Which operators carry a lower bound: 5 electrons in 5 orbitals of CH₂=CH···CH₃···CHO with C1 2.72 Å from C5 and 1.62 Å from C10

The reacting complex CH₂=CH···CH₃···CHO, with C1 2.72 Å from C5 and 1.62 Å from C10, in a straight line. Bond lengths in Å: C5–H7 1.08. We keep 5 electrons in 5 localized ROHF/6-31G orbitals of the doublet, and freeze the other 34. Filled in the mean field: 1 = σ(C5–H7), 2 = σ(C1–C10). Half filled: 3 = sp(C5). Empty: 4 = σ*(C1–C10), 5 = σ*(C5–H7).

Let a_p and b_p remove an up and a down electron from orbital p, and E_pq = a_p†a_q + b_p†b_q. Then H = Σ h_pq E_pq + ½ Σ (pq|rs) (E_pq E_rs − δ_qr E_ps) is defined by these rounded integrals, with h_pq = h_qp and (pq|rs) = (qp|rs) = (rs|pq). Any others are set to zero. That can drop small repulsion integrals. With that and the rounding, this H is only a model of the active space. Energies are in millihartree.
h11 = −2141, h22 = −1808, h33 = −1679, h44 = −1012, h55 = −1190, h12 = 7, h13 = −51, h14 = −8, h15 = −134, h23 = 29, h24 = −48, h25 = 1, h34 = −17, h35 = −31, h45 = −10
(11|11) = 690, (11|22) = 141, (11|33) = 467, (11|44) = 149, (11|55) = 640, (22|22) = 653, (22|33) = 176, (22|44) = 599, (22|55) = 138, (33|33) = 595, (33|44) = 189, (33|55) = 462, (44|44) = 596, (44|55) = 146, (55|55) = 648
(13|13) = 47, (15|15) = 150, (23|23) = 5, (24|24) = 152, (34|34) = 6, (35|35) = 39
(11|13) = −23, (11|14) = 5, (11|15) = 20, (11|23) = −19, (11|24) = 19, (11|34) = 29, (11|35) = 37, (22|12) = 2, (22|13) = 12, (22|14) = −2, (22|15) = 10, (22|23) = 35, (22|24) = −21, (22|25) = −4, (22|34) = −24, (22|35) = −4, (33|12) = −3, (33|13) = 50, (33|14) = 7, (33|15) = 99, (33|23) = −27, (33|24) = 28, (33|25) = 3, (33|34) = 37, (33|35) = −24, (33|45) = −2, (44|13) = 14, (44|14) = −2, (44|15) = 12, (44|23) = 29, (44|24) = −2, (44|25) = −3, (44|34) = −21, (44|35) = −5, (55|12) = 2, (55|13) = −32, (55|14) = 4, (55|15) = −2, (55|23) = −19, (55|24) = 18, (55|34) = 29, (55|35) = 26, (55|45) = −2
(12|13) = −2, (12|15) = −2, (13|14) = 4, (13|15) = 36, (13|23) = −3, (13|24) = 4, (13|34) = 3, (13|35) = 7, (13|45) = 2, (14|15) = 2, (14|35) = 2, (15|23) = −5, (15|24) = 3, (15|25) = 2, (15|34) = 10, (15|35) = −36, (23|24) = −11, (23|34) = −4, (24|34) = 14, (25|35) = −2, (34|35) = −2, (35|45) = 3

E₀ is the lowest energy of this finite-basis H for 5 electrons with total spin 1/2. ⟨H⟩ is linear in the moments γ_pq = ⟨E_pq⟩ and Γ(pq|rs) = ⟨E_pq E_rs⟩ − δ_qr γ_ps, the spin-free one- and two-electron reduced density matrices (RDMs). As H is real, we can take the state to be real, with γ_pq = γ_qp and Γ(pq|rs) = Γ(rs|pq) = Γ(qp|sr). Minimizing ⟨H⟩ over all values of the moments that meet a chosen set of necessary conditions is a semidefinite program, and gives a lower bound (the variational 2-RDM method, or bootstrap).

Our operators are the excitations E_pq, the triplet excitations M_pq = √6 b_p†a_q, the singlet pairs S_pq = b_q a_p + b_p a_q, the triplet pairs T_pq = √6 a_q a_p, the hole pairs S† and T†, and c_p = √2 a_p and c†. The square roots only clear fractions. Averaging a state over all directions of its spin leaves γ and Γ unchanged, so we always do so, for trial states too. Then γ and Γ determine the averages of our operators' products. Normal ordering gives
⟨M_pq†M_rs⟩ = 3δ_pr γ_qs − Γ(qp|rs) − 2Γ(qs|rp)
⟨S_pq†S_rs⟩ = Γ(pr|qs) + Γ(ps|qr)
For holes, add 2δ_pq w_rs + 2δ_rs w_pq − δ_ps w_rq − δ_rq w_ps to each Γ(pq|rs), where w = δ − γ.

The N-representability conditions that we impose are:
- Sum rules, two for the number of electrons and one for the total spin: R = Σ γ_pp − 5, R_pq = Σ_r Γ(pq|rr) − 4γ_pq and V = Σ Γ(pq|qp) + 4 are zero.
- Box bounds: 0 ≤ γ_pp ≤ 2, 0 ≤ Γ(pp|qq) ≤ 4, and any other γ is within ±1 and Γ within ±2.
- ⟨A†A⟩ ≥ 0 for each single operator A above.
- The square O†O has ⟨O†O⟩ ≥ 0 for every real combination O of the operators in a chosen basis, so that their moment matrix ⟨A†B⟩ is positive semidefinite. It has a block for each type of operator, and the constant 1 counts as type E. Complete blocks give the P (S, T), Q (S†, T†) and G (E, M) conditions.

This H is small enough to diagonalize, so we do that first. To make a trial state, we take the main kets of the exact lowest state, and optimize and round their amplitudes. This trial state, which we don't normalize, gives an upper bound. In its kets, pq creates the singlet pair a_p†b_q† + a_q†b_p†, pp creates a_p†b_p†, and a lone p creates a_p†.
ψ = 500|11 22 3⟩ − 48|11 44 3⟩ − 41|22 55 3⟩ + 14|22 33 5⟩ − 13|22 55 1⟩ + 6|11 44 2⟩ − 5|11 33 4⟩ + 5|22 35 1⟩ + 4|44 55 3⟩ − 3|11 34 2⟩ − 2|15 22 4⟩ − |15 33 2⟩ − |33 44 5⟩
Its energy is U ≈ −6465.225, and its correlation energy, counted from its first ket, is 29. The orbitals hold 1.98, 1.98, 1.00, 0.02 and 0.02 electrons. By the gap we mean U minus the lower bound, and by a gain or loss a rise or fall of the lower bound. We also use E₀ to judge our progress and decide when to stop.

We start with all 111 operators in the basis. The bound is then −6466.348, and the gap is 1.123. Adding the T1 and T2 conditions as well, ⟨O†O + OO†⟩ ≥ 0 for every cubic O, would leave 0.179. The question is which of our operators the bound needs, if we let the gap grow to a limit of about 4.6. Choices are made before rounding, and ties or very near ties are broken arbitrarily. Gains, losses and computed bounds follow from the rounded gaps, so a very small gain or loss shows as zero. Moments, matrix entries, weights and other diagnostics are each rounded from unrounded values, so they can disagree in the last digits, or show as zero when small. Numbers are computed in floating point unless they are called proved. Proved bounds are rounded outwards, and the windows between them come from the printed numbers, as do percentages. By the minimizer we mean the optimal moments, taken near their analytic centre if they aren't unique.

Leaving aside the smallest blocks:
block | operators | gap without it | gap with no other block
E | 26 | 22.77 | 38.7
M | 25 | 3.30 | 383
S | 15 | 3.06 | 1541
S† | 15 | 4.26 | 1395
T | 10 | 1.125 | 5010
T† | 10 | 1.125 | 4660

The dual solution is a certificate: it writes ⟨H⟩ as the bound plus nonnegative terms, such as weighted squares. A term's slack is its value in ψ, so the slacks add up to the gap and show where the bound, or ψ, falls short. In a tight certificate, an operator's square can therefore have a large weight only if the operator nearly annihilates ψ. A certificate's split into squares isn't unique, so squares that we quote in different places can come from different splits.

These are some of the certificate's main squares:
weight | operator | slack
474 | E22 + E44 − 0.29 E24 − 2.02 + … | 0.05
268 | E24 + 0.1 E42 − 0.07 E15 + 0.05 + … | 0.04
261 | E15 − 0.76 E55 − 0.74 E11 + 1.49 + … | 0.17
159 | M15 − 0.45 M55 − 0.32 M11 − 0.23 M35 + … | 0.40
156 | M24 − 0.36 M44 − 0.26 M22 − 0.1 M42 + … | 0.03
62 | E55 + 0.99 E11 + 0.64 E35 − 1.98 + … | 0.10
27 | S11† + 0.37 S33† + 0.3 S13† + 0.11 S15† + … | 0.08
The sum E22 + E44 counts the electrons in σ(C1–C10) and σ*(C1–C10) together, and that number fluctuates much less than its parts: its variance is 0.00028 in ψ, against 0.037 for E22 alone.
To see why E24 and E42 go together, note that E24|11 44 3⟩ = E42|11 22 3⟩. These kets have amplitudes −48 and 500 in ψ, so they cancel in E24 + 0.096 E42. Its square averages to 0.00029 in ψ, against 0.019 for E24 alone.
The sum E11 + E55 counts the electrons in σ(C5–H7) and σ*(C5–H7) together, and that number fluctuates much less than its parts: its variance is 0.0014 in ψ, against 0.030 for E55 alone.

Losses from leaving out sum rules instead: the R_pp → 0.003; the other R_pq → 0.000; the spin rules → 0.032; all but R → 0.050.

We first remove the whole of blocks T, T†, c and c†, which leaves a gap of 1.129. We then try removing each operator in turn, and drop E33, M12, M14, M21, M25, M45, M54, S12, S25 and S25†, which add little. That leaves a gap of 1.146. From here we remove one operator at a time. Removing an operator is like adding an infinite ε to its diagonal entry in the moment matrix. As ε grows, the bound falls at the rate Z, the operator's diagonal entry in the certificate's Gram matrix. But Z shrinks as other operators take over, at first over the range r = −Z/(dZ/dε). So Zr is a rough guide to the loss. It is usually too low, and far too low if the others can't take over fully. One extra solve gives Z and r for every operator, from the interior-point solver's Hessian on the central path at a barrier weight of gap/200. The first time, we try every removal by solving again. After that we try the four with the least Zr, five at random, and those that lost least when last tried. We take the one that loses least, and the tables show it with a random sample of the others that we tried.

Next we remove these, with the gap after each: S14 → 1.152; S44† → 1.158; M41 → 1.167; E52 → 1.176; S45† → 1.195; M23 → 1.220; S22 → 1.253.

With 64 operators left, the gap is 1.253. We try 13 removals, and show 8.
operator | Z | r | Zr | loss
E12 | 0.73 | 0.012 | 0.009 | 0.155
E35 | 31 | 0.0067 | 0.21 | 0.607
E51 | 2.4 | 0.37 | 0.89 | 2.53
M35 | 7.8 | 0.025 | 0.20 | 0.388
S45 | 1.9 | 0.0063 | 0.012 | 0.044
S12† | 1.1 | 0.0073 | 0.008 | 0.177
S14† | 0.85 | 0.014 | 0.012 | 0.055
S15† | 22 | 0.00072 | 0.016 | 0.045
We remove S45, which takes a singlet pair from σ*(C1–C10) and σ*(C5–H7).
The new minimizer has Γ(34|35) = −0.010 (0.000 in ψ; coefficient −4 in ⟨H⟩, counting every term with this moment), Γ(33|33) = 0.001, Γ(44|55) = 0.015 and Γ(45|54) = −0.008. For O = S33 + 0.9 S45,
⟨O†O⟩ = 2Γ(33|33) + 0.81[Γ(44|55) + Γ(45|54)] + 3.6Γ(34|35) = 0.002 + 0.006 − 0.036 = −0.028, against 0.0036 in ψ.

Next we remove these, with the gap after each: M22 → 1.331; M44 → 1.363.

With 61 operators left, the gap is 1.363. We try 12 removals, and show 8.
operator | Z | r | Zr | loss
E12 | 0.74 | 0.013 | 0.010 | 0.170
M13 | 2.7 | 0.033 | 0.089 | 0.189
M42 | 1.8 | 0.87 | 1.6 | 10.85
S13 | 0.13 | 0.31 | 0.040 | 0.053
S34 | 2.4 | 0.015 | 0.036 | 0.051
S11† | 27 | 0.0063 | 0.17 | 3.20
S14† | 1.0 | 0.016 | 0.016 | 0.068
S24† | 66 | 0.00040 | 0.026 | 0.058
We remove S34, which takes a singlet pair from sp(C5) and σ*(C1–C10). That makes the constant matter more: its loss rises from 4.41 to 7.61.
The new minimizer has Γ(13|14) = −0.028 (0.000 in ψ; coefficient 8 in ⟨H⟩) and Γ(35|45) = −0.0015 (0.0000 in ψ; coefficient 6 in ⟨H⟩). For A = S55, B = S33, C = S34 and D = S11,
⟨A†A⟩ = 2Γ(55|55) = 0.0332
⟨A†B⟩ = 2Γ(35|35) = −0.0025, ⟨B†B⟩ = 2Γ(33|33) = 0.0044
⟨A†C⟩ = 2Γ(35|45) = −0.0030, ⟨B†C⟩ = 2Γ(33|34) = −0.0051, ⟨C†C⟩ = Γ(33|44) + Γ(34|43) = 0.0127
⟨A†D⟩ = 2Γ(15|15) = −0.330, ⟨B†D⟩ = 2Γ(13|13) = −0.001, ⟨C†D⟩ = 2Γ(13|14) = −0.056, ⟨D†D⟩ = 2Γ(11|11) = 3.96
So O = A + 0.9B + 0.8C + 0.1D has ⟨O†O⟩ = −0.0073, against 0.010 in ψ.

With 60 operators left, the gap is 1.414. We try 12 removals, and show 6.
operator | Z | r | Zr | loss
E12 | 0.78 | 0.013 | 0.010 | 0.177
E54 | 2.5 | 0.030 | 0.075 | 1.214
M52 | 0.0064 | 15 | 0.10 | 0.661
S13 | 0.13 | 0.33 | 0.043 | 0.059
S24 | 46 | 0.00038 | 0.017 | 0.024
S14† | 0.71 | 0.017 | 0.012 | 0.040
We remove S24, which takes a singlet pair from σ(C1–C10) and σ*(C1–C10).
The new minimizer has Γ(23|45) = 0.010 (0.000 in ψ; coefficient 0 in ⟨H⟩). For A = S24 and B = S35,
⟨A†A⟩ = Γ(22|44) + Γ(24|42) = 0.000
⟨A†B⟩ = Γ(23|45) + Γ(25|43) = 0.009, ⟨B†B⟩ = Γ(33|55) + Γ(35|53) = 0.005
So O = A − 0.8B has ⟨O†O⟩ = −0.011, against 0.0052 in ψ.

With 59 operators left, the gap is 1.438. We try 14 removals, and show 9.
operator | Z | r | Zr | loss
E41 | 0.021 | 5.3 | 0.11 | 0.840
E53 | 0.26 | 0.54 | 0.14 | 0.260
M32 | 0.033 | 4.2 | 0.14 | 0.201
M34 | 0.36 | 0.038 | 0.014 | 0.134
S23 | 0.026 | 1.3 | 0.034 | 0.116
S13† | 25 | 0.0057 | 0.14 | 0.108
S14† | 0.71 | 0.016 | 0.011 | 0.041
S15† | 27 | 0.0011 | 0.030 | 0.086
S23† | 1.9 | 0.024 | 0.046 | 0.149
We remove S14†, which puts a singlet pair into σ(C5–H7) and σ*(C1–C10).
The new minimizer has Γ(11|45) = −0.013 (0.000 in ψ; coefficient 0 in ⟨H⟩) and Γ(11|44) = 0.016 (0.037 in ψ). For A = S15† and B = S14†,
⟨A†A⟩ = 2 − γ11 − γ55 + Γ(11|55) + Γ(15|51) = 0.001
⟨A†B⟩ = −γ45 + Γ(11|45) + Γ(14|51) = −0.014, ⟨B†B⟩ = 2 − γ11 − γ44 + Γ(11|44) + Γ(14|41) = 0.004
So O = A + 0.9B has ⟨O†O⟩ = −0.021, against 0.014 in ψ.

Next we remove these, with the gap after each: S13 → 1.537; S15† → 1.621; S23 → 1.695; S11 → 1.740.

With 54 operators left, the gap is 1.740. We try 13 removals, and show 6.
operator | Z | r | Zr | loss
E53 | 0.31 | 0.56 | 0.17 | 0.329
M52 | 0.0089 | 10 | 0.089 | 0.608
S44 | 0.37 | 0.049 | 0.018 | 0.435
S12† | 2.2 | 0.016 | 0.035 | 0.142
S24† | 82 | 0.00053 | 0.043 | 0.083
S35† | 0.20 | 0.51 | 0.10 | 0.155
We remove S24†, which puts a singlet pair into σ(C1–C10) and σ*(C1–C10). That makes E22 matter more: its loss rises from 138.9 to 182.3.
The new minimizer has Γ(23|43) = −0.010 (0.000 in ψ; coefficient −8 in ⟨H⟩). For A = S24† and B = S33†,
⟨A†A⟩ = 2 − γ22 − γ44 + Γ(22|44) + Γ(24|42) = 0.000
⟨A†B⟩ = 2Γ(23|43) = −0.020, ⟨B†B⟩ = 4 − 4γ33 + 2Γ(33|33) = 0.002
So O = A + B has ⟨O†O⟩ = −0.038, against 0.0039 in ψ.

Next we remove M11, which leaves a gap of 1.951.

With 52 operators left, the gap is 1.951. We try 13 removals, and show 8.
operator | Z | r | Zr | loss
E12 | 1.5 | 0.013 | 0.020 | 1.05
E43 | 0.32 | 2.0 | 0.64 | 2.84
M33 | 0.13 | 7.8 | 1.0 | 1.66
M34 | 0.41 | 0.035 | 0.014 | 0.126
M42 | 1.5 | 1.6 | 2.4 | 10.91
S35 | 17 | 0.0082 | 0.14 | 0.152
S55 | 2.6 | 0.088 | 0.23 | 1.64
S12† | 2.6 | 0.014 | 0.036 | 0.164
We remove M34, which moves an electron from σ*(C1–C10) to sp(C5) and flips its spin.
The new minimizer has Γ(23|44) = 0.010 (−0.002 in ψ; coefficient 58 in ⟨H⟩). For A = M24, B = M34 and C = M42,
⟨A†A⟩ = 3γ44 − 2Γ(22|44) − Γ(24|42) = 0.058
⟨A†B⟩ = −2Γ(23|44) − Γ(24|43) = −0.021, ⟨B†B⟩ = 3γ44 − 2Γ(33|44) − Γ(34|43) = 0.026
⟨A†C⟩ = −3Γ(24|24) = 0.58, ⟨B†C⟩ = −3Γ(24|34) = 0.04, ⟨C†C⟩ = 3γ22 − 2Γ(22|44) − Γ(24|42) = 5.94
So O = A + 0.6B − 0.1C has ⟨O†O⟩ = −0.019, against 0.011 in ψ.

With 51 operators left, the gap is 2.077. We try 11 removals, and show 8.
operator | Z | r | Zr | loss
E12 | 1.4 | 0.013 | 0.018 | 1.03
E15 | 262 | 0.0051 | 1.3 | 64.4
E21 | 2.8 | 0.015 | 0.042 | 1.14
E41 | 0.022 | 3.1 | 0.068 | 0.712
M13 | 1.1 | 0.049 | 0.054 | 0.128
S35 | 18 | 0.0085 | 0.15 | 0.167
S44 | 0.39 | 0.056 | 0.022 | 0.792
S12† | 3.3 | 0.016 | 0.053 | 0.137
We remove M13, which moves an electron from sp(C5) to σ(C5–H7) and flips its spin.

Next we remove S35, which leaves a gap of 2.315.

With 49 operators left, the gap is 2.315. We try 11 removals, and show 8.
operator | Z | r | Zr | loss
E12 | 1.5 | 0.014 | 0.021 | 1.01
E13 | 33 | 0.024 | 0.79 | 93.1
M32 | 0.029 | 3.6 | 0.10 | 0.162
M43 | 0.055 | 4.2 | 0.23 | 0.497
S15 | 33 | 0.0012 | 0.040 | 0.153
S44 | 0.50 | 0.057 | 0.029 | 0.76
S12† | 3.1 | 0.014 | 0.043 | 0.185
S23† | 7.7 | 0.034 | 0.26 | 0.370
We remove S15, which takes a singlet pair from σ(C5–H7) and σ*(C5–H7).
The new minimizer has Γ(13|53) = −0.0071 (0.001 in ψ; coefficient 14 in ⟨H⟩), Γ(11|55) = 0.000, Γ(15|51) = 0.000 and Γ(33|33) = 0.003. For O = S15 + 0.8 S33,
⟨O†O⟩ = [Γ(11|55) + Γ(15|51)] + 1.28Γ(33|33) + 3.2Γ(13|53) = 0.0000 + 0.0038 − 0.0227 = −0.0189, against 0.0054 in ψ.

Next we remove these, with the gap after each: M32 → 2.624; S12† → 2.771; S35† → 2.969.

With 45 operators left, the gap is 2.969. We try 10 removals, and show 7.
operator | Z | r | Zr | loss
E12 | 3.1 | 0.010 | 0.031 | 2.32
E14 | 8.4 | 0.017 | 0.14 | 15.24
E55 | 191 | 0.011 | 2.1 | 16.43
M35 | 1.3 | 0.037 | 0.048 | 0.14
M55 | 37 | 0.0065 | 0.24 | 0.36
S44 | 0.49 | 0.054 | 0.026 | 0.78
S23† | 6.2 | 0.022 | 0.14 | 0.25
We remove M35, which moves an electron from σ*(C5–H7) to sp(C5) and flips its spin. That makes E22 matter more: its loss rises from 410 to 571.
The new minimizer has Γ(35|55) = 0.008 (0.002 in ψ; coefficient 52 in ⟨H⟩) and Γ(25|35) = 0.09 (0.00 in ψ; coefficient −4 in ⟨H⟩). For A = M55, B = M35 and C = M52,
⟨A†A⟩ = 3γ55 − 3Γ(55|55) = 0.001
⟨A†B⟩ = −3Γ(35|55) = −0.023, ⟨B†B⟩ = 3γ55 − 2Γ(33|55) − Γ(35|53) = 0.022
⟨A†C⟩ = 3γ25 − 3Γ(25|55) = −0.09, ⟨B†C⟩ = −3Γ(25|35) = −0.26, ⟨C†C⟩ = 3γ22 − 2Γ(22|55) − Γ(25|52) = 5.91
So O = A + 0.8B + 0.05C has ⟨O†O⟩ = −0.037, against 0.025 in ψ.

With 44 operators left, the gap is 3.11. We try 12 removals, and show 6.
operator | Z | r | Zr | loss
E22 | 406 | 0.0092 | 3.7 | 571
E45 | 3.4 | 0.015 | 0.051 | 3.90
M43 | 0.049 | 3.5 | 0.17 | 0.33
M52 | 0.013 | 8.8 | 0.11 | 0.72
S44 | 0.50 | 0.055 | 0.028 | 0.80
S13† | 16 | 0.013 | 0.21 | 0.15
We remove S13†, which puts a singlet pair into σ(C5–H7) and sp(C5).
The new minimizer has Γ(13|33) = −0.012 (0.000 in ψ; coefficient 100 in ⟨H⟩). For A = S33† and B = S13†,
⟨A†A⟩ = 4 − 4γ33 + 2Γ(33|33) = 0.008
⟨A†B⟩ = −2γ13 + 2Γ(13|33) = −0.0159, ⟨B†B⟩ = 2 − γ11 − γ33 + Γ(11|33) + Γ(13|31) = 0.010
So O = A + 0.9B has ⟨O†O⟩ = −0.013, against 0.0019 in ψ.

Next we remove M55, which leaves a gap of 3.46.

With 42 operators left, the gap is 3.46. We try 13 removals, and show 6.
operator | Z | r | Zr | loss
E11 | 200 | 0.057 | 11 | 415
E12 | 3.3 | 0.0076 | 0.025 | 2.15
E32 | 0.42 | 4.0 | 1.7 | 3.51
E41 | 0.042 | 1.7 | 0.071 | 0.61
E54 | 3.3 | 0.015 | 0.050 | 4.70
S34† | 0.12 | 1.0 | 0.12 | 0.20
We remove S34†, which puts a singlet pair into sp(C5) and σ*(C1–C10).
The new minimizer has Γ(13|14) = −0.11 (0.00 in ψ; coefficient 8 in ⟨H⟩). For A = S11†, B = S34† and C = S55†,
⟨A†A⟩ = 4 − 4γ11 + 2Γ(11|11) = 0.039
⟨A†B⟩ = 2Γ(13|14) = −0.21, ⟨B†B⟩ = 2 − γ33 − γ44 + Γ(33|44) + Γ(34|43) = 0.98
⟨A†C⟩ = 2Γ(15|15) = −0.34, ⟨B†C⟩ = 2Γ(35|45) = 0.00, ⟨C†C⟩ = 4 − 4γ55 + 2Γ(55|55) = 3.96
So O = A + 0.2B + 0.1C has ⟨O†O⟩ = −0.034, against 0.044 in ψ.

Next we remove these, with the gap after each: S23† → 3.88; S55† → 4.07.

With 39 operators left, the gap is 4.07. We try 10 removals, and show 8.
operator | Z | r | Zr | loss
E12 | 4.3 | 0.0072 | 0.031 | 2.05
E22 | 455 | 0.022 | 10 | 986
E51 | 3.2 | 0.69 | 2.2 | 4.10
M15 | 155 | 0.037 | 5.7 | 12.35
M43 | 0.050 | 3.4 | 0.17 | 0.28
M51 | 1.3 | 2.7 | 3.5 | 9.93
M52 | 0.0055 | 9.0 | 0.050 | 0.40
S44 | 0.62 | 0.058 | 0.036 | 0.54
We remove M43, which moves an electron from sp(C5) to σ*(C1–C10) and flips its spin.
The new minimizer has Γ(24|24) = −0.196 (−0.190 in ψ; coefficient 152 in ⟨H⟩) and Γ(24|34) = −0.028 (−0.012 in ψ; coefficient 28 in ⟨H⟩). For A = M24, B = M42 and C = M43,
⟨A†A⟩ = 3γ44 − 2Γ(22|44) − Γ(24|42) = 0.0590
⟨A†B⟩ = −3Γ(24|24) = 0.589, ⟨B†B⟩ = 3γ22 − 2Γ(22|44) − Γ(24|42) = 5.94
⟨A†C⟩ = −3Γ(24|34) = 0.085, ⟨B†C⟩ = 3γ23 − 2Γ(23|44) − Γ(24|43) = −0.06, ⟨C†C⟩ = 3γ33 − 2Γ(33|44) − Γ(34|43) = 2.98
So O = A − 0.1B − 0.03C has ⟨O†O⟩ = −0.0022, against 0.0015 in ψ.

Every removal that we try now would take the gap past our limit, so we stop. A check of all the removals shows that the cheapest, of M52, would raise it to 4.73. We end with these 38 operators, for which the bound is −6469.58 and the gap is 4.35:
Block E: all but E33 and E52
Block M: M15, M24, M31, M33, M42, M51, M52, M53
Block S: S33, S44, S55
Block S†: S11†, S22†, S33†

Losses don't add. Two operators that can stand in for each other lose more together than the sum, and two that need each other lose less. We try a random 40 of the 491 pairs that share an orbital or a block. These are the three that lose most relative to the sum, the two that lose least, and two more at random:
A | B | without A | without B | without both
E21 | E31 | 2.87 | 1.28 | 11.89
E22 | E44 | 1177 | 1040 | 1231
E32 | E45 | 5.08 | 3.69 | 7.97
E34 | M42 | 67.7 | 10.77 | 78.3
E53 | E54 | 8.59 | 4.50 | 25.01
E53 | S55 | 8.59 | 4.73 | 86.1
E55 | M51 | 562 | 9.84 | 584

The sum-of-squares certificate for the conditions that we chose, rounded to rational numbers and verified in exact arithmetic, proves E₀ ≥ −6469.58. These are some of its main squares:
weight | operator | slack
432 | E22 + 0.95 E44 − 0.18 E15 − 1.95 + … | 0.21
409 | E24 + 0.1 E42 + 0.04 E44 + 0.04 + … | 0.26
366 | E15 − 0.24 E55 − 0.19 E11 + 0.39 + … | 0.31
205 | E11 + 0.94 E55 − 0.32 E13 − 2 + … | 0.14
149 | M15 − 0.09 M51 + 0.04 M53 − 0.04 M31 + … | 0.25
117 | M24 − 0.1 M42 + … | 0.13
The sum E22 + E44 counts the electrons in σ(C1–C10) and σ*(C1–C10) together, and that number fluctuates much less than its parts: its variance is 0.00028 in ψ, against 0.037 for E44 alone.

With the trial state, we have proved −6469.58 ≤ E₀ ≤ −6465.22, a window of 4.36, or 15% of ψ's correlation energy. Our earlier diagonalization gave E₀ ≈ −6465.38, so the lower bound is off by 4.20 and the upper by 0.16.